Casimir inequalities for the spin-3/2 Heisenberg J₁–J₂ chain

Each site n ∈ ℤ has a spin Sₙ of length 3/2 (ħ = 1), and

H = Σₙ [2 Sₙ·Sₙ₊₁ + 3 Sₙ·Sₙ₊₂].

Bound the ground-state energy per site, e, in exact rationals by adding angular momenta.

Bounds and percentage ranges are rounded outwards (lower ends down, upper ends up). The gap and percentages come from the printed bounds.

Averaged over n, let x = ⟨Sₙ·Sₙ₊₁⟩ and y = ⟨Sₙ·Sₙ₊₂⟩, so that e = 2x + 3y. A block here is two groups of spins, with one coupling inside each and one between them. The pairs in a group of total length A add up to [A(A + 1) − Σs(s + 1)]/2, and groups of lengths A ≥ B have a scalar product in [−B(A + 1), AB]. A block's lowest level is a linear inequality on the means, and a linear program combines these.

Single bonds give x ≥ −15/4 and y ≥ −15/4, so e ≥ −15/2 − 45/4 = −75/4 = −18.75.

Blocks of three spins:
- With S₁ + S₃ of length 0, 1, 2 or 3, 2 S₂·(S₁ + S₃) + 5 S₁·S₃ is at least 0 − 75/4 = −75/4, −5 − 55/4 = −75/4, −9 − 15/4 = −51/4 or −12 + 45/4 = −3/4, so 4x + 5y ≥ −75/4 (the last optimum had −135/4).
- S₃·(S₁ + S₅) ≥ −3/2×(3 + 1), so y ≥ −3 (was −15/4).
Then e = (1/2)(4x + 5y) + (1/2)y ≥ −75/8 − 3/2 = −87/8 = −10.875. An optimal point is x = −15/16, y = −3.

Blocks of four spins:
- With S₂ + S₃ of length 0, 1, 2 or 3, (S₁ + S₄)·(S₂ + S₃) + 2 S₂·S₃ is at least 0 − 15/2 = −15/2, −4 − 11/2 = −19/2, −8 − 3/2 = −19/2 or −12 + 9/2 = −15/2, so 2x + y ≥ −19/4 (was −39/8).
Then e = (2x + y) + 2y ≥ −19/4 − 6 = −43/4 = −10.75. An optimal point is x = −7/8, y = −3. Such blocks of five or six gain nothing in x and y alone.

Bring in the uncoupled p = ⟨Sₙ·Sₙ₊₃⟩ and q = ⟨Sₙ·Sₙ₊₄⟩, which must cancel in the end:
- With S₁ + S₂ + S₄ + S₅ of length 0, 1, 2, 3, 4, 5 or 6, 8 S₃·(S₁ + S₂ + S₄ + S₅) + 3 (S₁·S₂ + S₁·S₄ + S₁·S₅ + S₂·S₄ + S₂·S₅ + S₄·S₅) is at least −45/2, −79/2, −99/2, −105/2, −105/2, −99/2 or −87/2, so 22x + 19y + 6p + 3q ≥ −105/2.
- With S₁ + S₂ of length 0, 1, 2 or 3, −2 S₅·(S₁ + S₂) + S₁·S₂ is at least 0 − 15/4 = −15/4, −3 − 11/4 = −23/4, −6 − 3/4 = −27/4 or −9 + 9/4 = −27/4, so x − 2p − 2q ≥ −27/4.
- With S₁ + S₅ of length 0, 1, 2 or 3, 2 S₃·(S₁ + S₅) + S₁·S₅ is at least 0 − 15/4 = −15/4, −5 − 11/4 = −31/4, −9 − 3/4 = −39/4 or −12 + 9/4 = −39/4, so 4y + q ≥ −39/4.
Then e = (2/25)(22x + 19y + 6p + 3q) + (6/25)(x − 2p − 2q) + (13/25)y + (6/25)(4y + q) ≥ −21/5 − 81/50 − 39/25 − 117/50 = −243/25 = −9.72. An optimal point is x = −9/25, y = −3, p = 189/200, q = 9/4.

All two-group blocks of up to six among seven consecutive spins, with 6 unknowns, stay at −243/25. The uncoupled p and q were picked with hindsight, by trying subsets of the means in this program's certificate.

From above, take products of blocks in which two groups at full length are coupled to their least total spin. The projection theorem gives the moments, and a bond between blocks has their product. Periods of 1, 2, 3, 4 and 6 sites were searched.
- Single spins, repeated every four sites: point S₁, S₄ up and S₂, S₃ down. Then x = (−2×9/4 + 2×9/4)/4 = 0 and y = −9/4, so e ≤ −27/4 = −6.75.
- Pairs: nothing lower was found.
- Up to four spins, repeated every four sites: couple S₁ + S₄ (spin 3) with S₃ to total spin 3/2, pointing up, so that, for example, ⟨S₁·S₃⟩ = −3, ⟨Sᶻ₁⟩ = 6/5 and ⟨Sᶻ₃⟩ = −9/10; point S₂ down. Then x = (−9/5 + 27/20 − 3 + 36/25)/4 = −201/400 and y = (−3 − 2×9/5 − 27/25)/4 = −48/25, so e ≤ −1353/200 = −6.765.

Numerically, locally translation-invariant density matrices on 5 spins certify e ≥ −9.343 (0.4 s), and a matrix-product state of bond dimension 32 certifies e ≤ −8.733 (2 s). The gap between the rational bounds −243/25 and −1353/200 is 2.96, about 34% of |e| ≈ 8.733. By the numerical bounds, the rational lower bound's own error is 12 to 34% of that gap.

The matrix-product state has x = −0.381, y = −2.657, p = 0.805 and q = 1.546 (uncertified). Its excess over −243/25, which includes its own error, is the sum of each inequality's slack times its multiplier:

inequality | slack | multiplier | product
22x + 19y + 6p + 3q ≥ −105/2 | 3.103 | 2/25 | 0.248
x − 2p − 2q ≥ −27/4 | 1.667 | 6/25 | 0.400
y ≥ −3 | 0.343 | 13/25 | 0.178
4y + q ≥ −39/4 | 0.668 | 6/25 | 0.160

These products, from the rounded means, add up to 0.986.

With coupling J on the y bonds, e = 2x + Jy. Keep to coupled pairs. Other blocks then matter too:
- S₂·(S₁ + S₃) ≥ −3/2×(3 + 1), so x ≥ −3.
- With S₁ + S₃ of length 0, 1, 2 or 3, 2 S₂·(S₁ + S₃) + S₁·S₃ is at least 0 − 15/4 = −15/4, −5 − 11/4 = −31/4, −9 − 3/4 = −39/4 or −12 + 9/4 = −39/4, so 4x + y ≥ −39/4.

J | optimal x, y | e ≥
0 to 1/2 | −3, 9/4 | −6 + (9/4)J
1/2 to 1 | −5/2, 1/4 | −5 + (1/4)J
1 to 8 | −7/8, −3 | −7/4 − 3J